Tangent bounds for a 3D quantum dot with 18 electrons (11 up, 7 down) at coupling 4

In the 3D continuum and in oscillator units, 18 electrons (11 up, 7 down) have H = Σ (pᵢ² + rᵢ²)/2 + Σ 4/rᵢⱼ, with 153 pairs. Bound the lowest energy E.

Final and intermediate bounds are rounded outwards (lower ones down, upper ones up), with their coefficients rounded in the safe direction. Gaps come from the printed bounds.

1. No repulsion. The shells hold 1, 3, 6, 1 up and 1, 3, 3 down, with 27 quanta in all, so E ≥ 27 + 27 = 54.

2. One tangent. 1/r is convex in r², so 1/r ≥ 3/(2d) − r²/(2d³) for any d > 0, which leaves a solvable oscillator. The sum of rᵢⱼ² is the particle number times the sum of squared distances from the centre of mass, so only the relative modes soften, to a frequency Ω. Here Ω² = 1 − 72/d³ and the constant is 918/d. Filling shells, the relative modes give at least (105/2)Ω. At and near the optimized d:
d = 4.3: Ω = √(1 − 72/4.3³) ≥ 0.3072 and E ≥ 3/2 + (105/2)·0.3072 + 918/4.3 ≥ 231.1
d = 5.4: Ω = √(1 − 72/5.4³) ≥ 0.7367 and E ≥ 3/2 + (105/2)·0.7367 + 918/5.4 ≥ 210.1

3. Onsager's smearing. Smear each electron over a ball of radius 0.38R, which can only lower the repulsion, and add an opposite ball of charge 18 and radius R at their centre of mass. The field's energy is positive, a ball's own is 0.6Q²/radius, and the big one's potential at a distance s is at least 18(3R² − s²)/(2R³). So Σ 1/rᵢⱼ ≥ C/R − Σ rᵢⱼ²/(2R³), with C = 1.5·18² − 0.3·18²·0.38² − 0.6·18² − 0.6·18/0.38 ≥ 249.1, where step 2 had 229.5.
R = 4.3: Ω = √(1 − 72/4.3³) ≥ 0.3072 and E ≥ 3/2 + (105/2)·0.3072 + 996.4/4.3 ≥ 249.3

4. A determinant. Fill the unit oscillator's orbitals, labelled by Cartesian quanta: (0,0,0) (1,0,0) (0,1,0) (0,0,1) (2,0,0) (1,1,0) (1,0,1) (0,2,0) (0,1,1) (0,0,2) (1,1,1) for spin up; (0,0,0) (1,0,0) (0,1,0) (0,0,1) (1,1,0) (1,0,1) (0,1,1) for spin down. The pair distribution follows from the form factors ⟨a|e^(ik·r)|b⟩, quoted without e^(−x/2), where x = k²/2. Each mode contributes the Laguerre polynomial Lₙ(y) on the diagonal, and the squared modulus (m!/n!)y^(n−m)[Lₘ^(n−m)(y)]² between m < n quanta, with y half the square of that component of k.
Averaged over directions, the square of the diagonal form factors' sum is 324 − 324x + 113.4x² − 579x³/35 + 85x⁴/84 − 23x⁵/1155 + x⁶/5005.
Exchange removes the sum of all squared moduli, 11 + 5.2x² − 29x³/35 + 31x⁴/140 + x⁵/231 + x⁶/5005 (spin up) and 7 + 2.2x² − 2x³/35 + x⁴/21 (spin down).
Halving the rest, Σ⟨e^(ik·rᵢⱼ)⟩ = (153 − 162x + 53x² − 274x³/35 + 13x⁴/35 − 2x⁵/165)e^(−x). By Fourier transformation, xʲe^(−x) adds to ⟨rˢ⟩ the Gaussian's value times (−s/2)(1 − s/2)…(j − 1 − s/2).
In Σ⟨1/rᵢⱼ⟩ the powers of x count as 1, 1/2, 3/4, 15/8, … times √(2/π), which gives (153 − 81 + 159/4 − 411/28 + 39/16 − 63/176)·√(2/π) ≤ 79.112.
No particle can lose a quantum, so the centre of mass is in its ground state, and the relative motion has the oscillator energy 27 + 51/2 = 105/2, half of it kinetic.

5. The upper bound. Stretching only the relative coordinates by t gives ⟨H⟩ ≤ 3/2 + 105/(4t²) + 105t²/4 + 316.45/t. At t = 1.9, E ≤ 270.1.

Result: 249.3 ≤ E ≤ 270.1. Relative to the trial energy's rise above step 1, 216.1, the gaps are 18.0% (one tangent) and 9.6% (Onsager). The trial state's pairs have an rms distance of 1.9·√(18·(105/2)/153) ≈ 4.72 and a mean 1/r of 0.272, where step 2's tangent at d = 4.3 credits them with 0.209.

The smearing and the same determinant at other couplings, with gaps relative to the upper bound's rise above 54:
Coupling 0.8: 103.84 ≤ 3/2 + (105/2)·√(1 − 14.4/2.94³) + 199.28/2.94 ≤ E ≤ 3/2 + (105/4)(1.26² + 1/1.26²) + 63.2896/1.26 ≤ 109.94, a gap of 10.9%
Coupling 2.4: 183.26 ≤ 3/2 + (105/2)·√(1 − 43.2/3.73³) + 597.84/3.73 ≤ E ≤ 3/2 + (105/4)(1.6² + 1/1.6²) + 189.8688/1.6 ≤ 197.63, a gap of 10.0%
Coupling 6: 321.80 ≤ 3/2 + (105/2)·√(1 − 108/4.86³) + 1494.6/4.86 ≤ E ≤ 3/2 + (105/4)(2.1² + 1/2.1²) + 474.672/2.1 ≤ 349.25, a gap of 9.3%
Coupling 10: 447.3 ≤ 3/2 + (105/2)·√(1 − 180/5.7³) + 2491/5.7 ≤ E ≤ 3/2 + (105/4)(2.5² + 1/2.5²) + 791.12/2.5 ≤ 486.3, a gap of 9.0%
Coupling 20: 704.7 ≤ 3/2 + (105/2)·√(1 − 360/7.14³) + 4982/7.14 ≤ E ≤ 3/2 + (105/4)(3.1² + 1/3.1²) + 1582.24/3.1 ≤ 766.9, a gap of 8.7%